Two-sided bounds on the π ionization energies of 4-aminoaniline

4-Aminoaniline, C₆H₈N₂, is the planar ring C(NH₂)–CH–CH–C(NH₂)–CH–CH, numbered 1 to 6 in that order, with N7 on C1 and N8 on C4. The ring atoms lie on a circle in the yz plane, with z pointing from its centre to C1 and numbers increasing from +z towards +y, and outside bonds are radial (120° angles within substituents). Its bonds, and their symmetric copies, are C1–C2 = 1.41, C2–C3 = 1.40, C1–N7 = 1.39, N–H = 1.01 and C–H = 1.09 Å. Ĥ is the Coulomb Hamiltonian of 10 π electrons (48 more are frozen) in 8 orbitals: π₁² π₂² π₃² π₄² π₅² of Hartree–Fock (RHF) in cc-pVDZ, and the 3 virtual π combinations closest to the STO-3G space. Its rounded integrals define a finite-basis problem, not the continuum one. Energies are in eV, with totals counted from E(RHF) = −340.777 Eh. The Fock levels are π₁ −14.33 (17% each on C1 and C4), π₂ −13.02 (32% each on N7 and N8), π₃ −10.44 (32% each on N7 and N8), π₄ −8.90, π₅ −6.43 (17% each on C1 and C4), π₆ 6.74, π₇ 7.78 (33% each on C1 and C4) and π₈ 13.21 (18% each on C1 and C4). Percentages are uncertified weights of orbitals on atoms and, below, of vectors in excitations i → a of the RHF determinant (only the largest are listed).

ψ is the lowest of 320 ¹Ag states (in D₂h). Bound the vertical ionization energies I₁ ≤ I₂ ≤ …, counted within each symmetry, to ²B₂g, ²B₁g and ²B₃u states of C₆H₈N₂⁺ in the same orbitals, with trial spaces of up to n + 1 holes and n particles (1h, 2h1p, …) and sharp floors under higher levels. Bounds are rounded outwards. Widths are taken from the printed bounds; other table entries, intermediate steps and diagnostics use unrounded values.

As exceptions, the intervals for I + ε and comparisons between bounds come from the printed numbers. In the tables, the Ritz value θ₁ is an upper bound, and so is rounded up.

A converged Temple bound fixes ψ's energy at −1.7825. Counted from there, Ritz values θ_j are upper bounds on I_j. Let W be the Gram matrix of their residuals, with W₁₁ = σ₁². Let β_m be level m + 1, rounded down after an untimed diagonalization and proved by a Cholesky factorization, so that I_(m+1) ≥ β_m. If θ_m < β_m, the eigenvalues of the m×m matrix θ_j δ_jk − W_jk/√((β_m − θ_j)(β_m − θ_k)) are lower bounds on I₁ to I_m (Lehmann; Temple for m = 1).

²B₂g has 602 states, beginning with 91% π₅ hole, 81% π₂ hole, 34% π₃ π₅ → π₇ and 25% π₃ π₄ → π₆, and β₁ = 12.00, β₂ = 15.53 and β₃ = 15.99. The bare π₅ hole has θ = 6.427 + 1.783, and 29% of its variance is from 2h1p terms; its largest part is 12% π₄² π₅ → π₆². At 3h2p, θ₁ = 6.424, θ₂ = 12.215, W₁₁ = 3.400, W₂₂ = 6.605 and |W₁₂| = 1.015. Temple gives I₁ ≥ 6.424 − 3.400/(12.00 − 6.424) ≈ 5.81. For m = 2 the diagonal is 6.424 − 3.400/9.106 = 6.05 and 12.215 − 6.605/3.315 = 10.22, and the coupling 1.015/√(9.106×3.315) = 0.185, so I₁ ≥ 6.04 and I₂ ≥ 10.23.
space | size | ms | θ₁ | σ₁ | I₁ ≥ (m = 1) | I₁ ≥ (m = 2) | I₁ ≥ (m = 3) | I₂ without β₁
1h | 2 | 2 | 8.21 | 6.22 | −1.99 | −51.79 | – | [3.09, 14.81]
2h1p | 23 | 2 | 7.54 | 5.29 | 1.27 | −3.01 | – | [4.20, 13.57]
3h2p | 123 | 4 | 6.43 | 1.84 | 5.81 | 6.04 | – | [10.23, 12.22]
4h3p | 327 | 11 | 6.37 | 1.17 | 6.12 | 6.21 | 6.22 | [11.37, 12.07]
5h4p | 517 | 27 | 6.3403 | 0.210 | 6.3324 | 6.3354 | 6.3355 | [11.969, 12.009]
6h5p | 590 | 36 | 6.3398 | 0.104 | 6.3377 | 6.3385 | 6.3385 | [11.9982, 12.0067]
At 4h3p, m = 3 is 1.7 times as tight as Temple. At 2h1p, m = 2 is 1.7 times looser than Temple.

²B₁g has 574 states, beginning with 87% π₄ hole, 63% π₃ π₅ → π₆, 39% π₃ π₅ → π₆ and 20% π₃ π₄ → π₇, and β₁ = 15.56, β₂ = 16.69 and β₃ = 17.49. The bare π₄ hole has θ = 8.900 + 1.783, and 32% of its variance is from 2h1p terms; its largest part is 7.7% π₄ π₅² → π₇². At 2h1p, Temple gives I₁ ≥ 9.714 − 5.077²/(15.56 − 9.714) ≈ 5.30.
space | size | ms | θ₁ | σ₁ | I₁ ≥ (m = 1) | I₁ ≥ (m = 2) | I₁ ≥ (m = 3)
1h | 1 | 0.9 | 10.69 | 6.09 | 3.08 | – | –
2h1p | 17 | 1 | 9.72 | 5.08 | 5.30 | – | –
3h2p | 113 | 3 | 8.73 | 1.88 | 8.20 | −21.77 | −360
4h3p | 313 | 9 | 8.65 | 1.01 | 8.49 | 8.51 | 8.48
5h4p | 498 | 23 | 8.6212 | 0.179 | 8.6165 | 8.6171 | 8.6173
6h5p | 566 | 31 | 8.6208 | 0.0497 | 8.6203 | 8.6204 | 8.6204
At 3h2p, m = 3 is 700 times looser than Temple.

²B₃u has 602 states, beginning with 81% π₃ hole, 54% π₅² → π₇, 50% π₁ hole and 42% π₄ π₅ → π₆, and β₁ = 12.10, β₂ = 12.53 and β₃ = 14.94. The bare π₃ hole has θ = 10.438 + 1.783, and 28% of its variance is from 2h1p terms; its largest part is 12% π₃ π₄ π₅ → π₆ π₇. At 3h2p, Temple gives I₁ ≥ 9.614 − 2.341²/(12.10 − 9.614) ≈ 7.40.
space | size | ms | θ₁ | σ₁ | I₁ ≥ (m = 1) | I₁ ≥ (m = 2) | I₁ ≥ (m = 3) | I₃ without β₂
1h | 2 | 1 | 12.23 | 6.95 | – | – | – | –
2h1p | 23 | 2 | 10.97 | 5.65 | −17.11 | – | −35.41 | [3.04, 14.28]
3h2p | 123 | 2 | 9.62 | 2.34 | 7.40 | – | 2.19 | [9.59, 13.04]
4h3p | 327 | 7 | 9.52 | 1.47 | 8.68 | 7.28 | 9.09 | [11.71, 12.60]
5h4p | 517 | 19 | 9.464 | 0.286 | 9.432 | 9.436 | 9.448 | [12.486, 12.539]
6h5p | 590 | 32 | 9.4628 | 0.157 | 9.4533 | 9.4546 | 9.4582 | [12.5268, 12.5362]
At 6h5p, m = 3 is 2.1 times as tight as Temple. At 3h2p, m = 3 is 3.3 times looser than Temple.

The best bounds, including those from β, compare with Koopmans' theorem (ε is the Fock level, as rounded) as follows, for the distinct tabulated levels enclosed to within 2 eV:
state | largest part | I | width/I | Koopmans' −ε | I + ε
1 ²B₂g | 91% π₅ hole | [6.3385, 6.3398] | 0.021% | 6.43 | [−0.0915, −0.0902]
1 ²B₁g | 87% π₄ hole | [8.6204, 8.6208] | 0.0046% | 8.90 | [−0.2796, −0.2792]
1 ²B₃u | 81% π₃ hole | [9.4582, 9.4628] | 0.049% | 10.44 | [−0.9818, −0.9772]
2 ²B₂g | 81% π₂ hole | [12.00, 12.0067] | 0.056% | 13.02 | [−1.0200, −1.0133]
3 ²B₃u | 50% π₁ hole | [12.53, 12.5362] | 0.049% | 14.33 | [−1.8000, −1.7938]